Frustrating spins 3/2 on a triangle with a dangling site on each vertex

All 6 sites have spin s = 3/2. H = Σ J Sᵢ·Sⱼ over 6 bonds:
J = 1 on 1–2, 2–3
J = −1 on 1–4, 2–5, 3–6
J = x on 1–3
As x rises from 0, bound the first point x* at which the ground state's total spin changes.

Bounds are rounded outwards (lower ones down, upper ones up), and the intercepts and slopes of the states' lines are rounded up. Percentages come from the printed bounds.

Write H = A + xB. For x ≤ 0, Lieb–Mattis applies to the sublattices {1,3,4,6} and {2,5}, of spins 4×3/2 = 6 and 2×3/2 = 3, so S = 3. Let E be the lowest energy with S = 3, and F that of the other 9 sectors. Certified diagonalization (<0.1 s) gives, at x = 0:
S | multiplets | energy ≥ | slope ⟨B⟩ ≤
0 | 34 | −10.550 | 0.071
1 | 90 | −11.140 | 0.795
2 | 120 | −11.715 | 1.523
3 | 120 | −12.270 | 2.250
4 | 96 | −11.755 | 2.250
5 | 64 | −11.033 | 2.250
6 | 35 | −9.997 | 2.250
The 3 sectors left out have energy ≥ −8.266.

Split B into solvable pieces:
  S₁·S₃ ≥ −(3/2)×(3/2 + 1) = −3.75
So B ≥ −3.75. By Weyl, F ≥ −11.755 − 3.75x while E's state at x = 0 gives E ≤ −12.269 + 2.25x, so x* ≥ 0.514/6 ≥ 0.0856.

E and F are concave, so they lie above their chords and below their states' lines ⟨A⟩ + x⟨B⟩. The spin holds while one of E's lines is under F's chords, and has changed once one of F's lines is under E's chords. A coarse scan first finds the spin changed at x = 1, so start there.
x = 1: E ≥ −10.572 with line −9.122 − 1.449x, and F ≥ −11.385 (S = 0) with line −9.802 − 1.581x.
  −12.269 + 2.25x minus F's chord is −0.514 at 0 and 1.366 at 1, so x* ≥ 1×0.514/1.88 ≥ 0.27.
  −9.802 − 1.581x minus E's chord is 2.468 at 0 and −0.811 at 1, so x* ≤ 1×2.468/3.279 ≤ 0.76.
x = 0.5: E ≥ −11.145 with line −12.269 + 2.25x, and F ≥ −11.1 (S = 2) with line −11.544 + 0.891x.
  [0, 0.5] is safe: at worst, at 0.5, −11.144 < −11.100.
  −12.269 + 2.25x minus F's chord is −0.044 at 0.5 and 1.366 at 1, so x* ≥ 0.5 + 0.5×0.044/1.41 ≥ 0.51.
  −11.544 + 0.891x minus E's chord is 0.0465 at 0.5 and −0.081 at 1, so x* ≤ 0.5 + 0.5×0.0465/0.1275 ≤ 0.69.
x = 0.6: E ≥ −10.92 with line −12.269 + 2.25x, and F ≥ −11.018 (S = 2) with line −11.46 + 0.739x.
  −12.269 + 2.25x minus F's chord is −0.044 at 0.5 and 0.099 at 0.6, so x* ≥ 0.5 + 0.1×0.044/0.143 ≥ 0.5307.
  −11.544 + 0.891x minus E's chord is 0.0465 at 0.5 and −0.0894 at 0.6, so x* ≤ 0.5 + 0.1×0.0465/0.1359 ≤ 0.5343.
x = 0.532: E ≥ −11.0725 with line −12.2692 + 2.2497x, and F ≥ −11.0714 (S = 2) with line −11.5194 + 0.8423x.
  [0.5, 0.532] is safe: at worst, at 0.532, −11.0723 < −11.0714.
  −12.2692 + 2.2497x minus F's chord is −0.0009596 at 0.532 and 0.09862 at 0.6, so x* ≥ 0.532 + 0.068×0.0009596/0.0995796 ≥ 0.5326.
  −11.5194 + 0.8423x minus E's chord is 0.0012036 at 0.532 and −0.09402 at 0.6, so x* ≤ 0.532 + 0.068×0.0012036/0.0952236 ≤ 0.5329.

So 0.5326 ≤ x* ≤ 0.5329. The width is 0.056% of the lower end, and Weyl's bound reached 16% of that end. To first order in x, S = 2 would cross at (−11.715 + 12.27)/(2.25 − 1.523) ≈ 0.763. Classical spins start to cant near 0.500. Further diagonalization finds a ground state with S = 2 at x = 0.534; S = 0 at x = 1; S = 1 at x = 1.5 and 2; S = 2 at x = 3; S = 3 at x = 5 and 10.